Making a bootstrap see the offset charge of a Cooper-pair box with Josephson energy −6 cos φ − 0.25 cos 4φ

An island has H = 4(n − g)² + V in units of e²/2C, with V = −6 cos φ − 0.25 cos 4φ and offset charge g = 0.5. The phase has period 2π, and n = −i d/dφ counts Cooper pairs, with no cut-off. Bound the ground energy E₀.

Bounds, including those on ε and the shift, are rounded outwards (lower ones down, upper ones up). Gaps and percentages come from the printed numbers.

The charging energy is 4n² − 4n + 1. With u = exp(iφ), n − g has the same commutators as n, so squares alone can't prove more than the ground energy at g = 0. But charges are integers, which makes P = n(n − 1) nonnegative.

The bound that ignores the offset is min ε, where ε is the local energy of any exp F at g = 0. Take
  F = 0.76 cos φ
  ∂F = −0.76 sin φ
  ε = −1.1552 − 2.96 cos φ + 1.1552 cos 2φ − 0.25 cos 4φ
A sum of squares proves ε ≥ −3.22, so E₀ ≥ −3.22. On the charge states −1, 0, 1, 2,
  H = [9, −3, 0, 0; −3, 1, −3, 0; 0, −3, 1, −3; 0, 0, −3, 9],
and the vector (0.25, 1, 1, 0.25) gives E₀ ≤ −2.764.

Level L imposes ⟨O†O⟩ ≥ 0 on products of up to L of V's exponentials, or up to L − 1 and one charge, and ⟨O†PO⟩ ≥ 0 on products of up to L − 1. The duals are checked exactly. The gap is the distance to the best upper bound, relative to the shift E₀(g) − E₀(0) ≈ 0.0489.

L | free moments | lower bound without P | with P | gap | seconds
1 | 10 | −3.307 | −3.307 | 11 | 0.01
2 | 32 | −2.838 | −2.807 | 0.39 | 0.03
3 | 56 | −2.83697883 | −2.78806827 | 2.5×10⁻⁶ | 0.2

A trial state with |n| ≤ 30 gives E₀ ≤ −2.78806815. At g = 0, the last bound without P and a similar trial state put E₀(0) in [−2.83697883, −2.83697875], so the shift lies in [0.04891048, 0.04891068]. At level 2 the heaviest term with P is about 1.3 O†PO, with O ≈ 1 − 0.2u − 0.2u⁻¹, rounded to tenths and without any smaller terms.

kept at level 3 (selected cases) | lower bound | part of the full gain
no P | −2.83698 | 0%
only ⟨P⟩ ≥ 0 | −2.83698 | 0%
⟨O†PO⟩ with up to one exponential | −2.80497 | 65.4%
everything | −2.78807 | 100%

The last optimum without P has ⟨n⟩ = g and ⟨n(n − 1)⟩ = 0.090, so ⟨P⟩ ≥ 0 by itself doesn't exclude it.

As the offset varies:

g | E₀, from level 3 and a trial state
0.1 | [−2.8324299, −2.8324252]
0.2 | [−2.8203920, −2.8203904]
0.3 | [−2.8052806, −2.8052805]
0.4 | [−2.7928602, −2.7928600]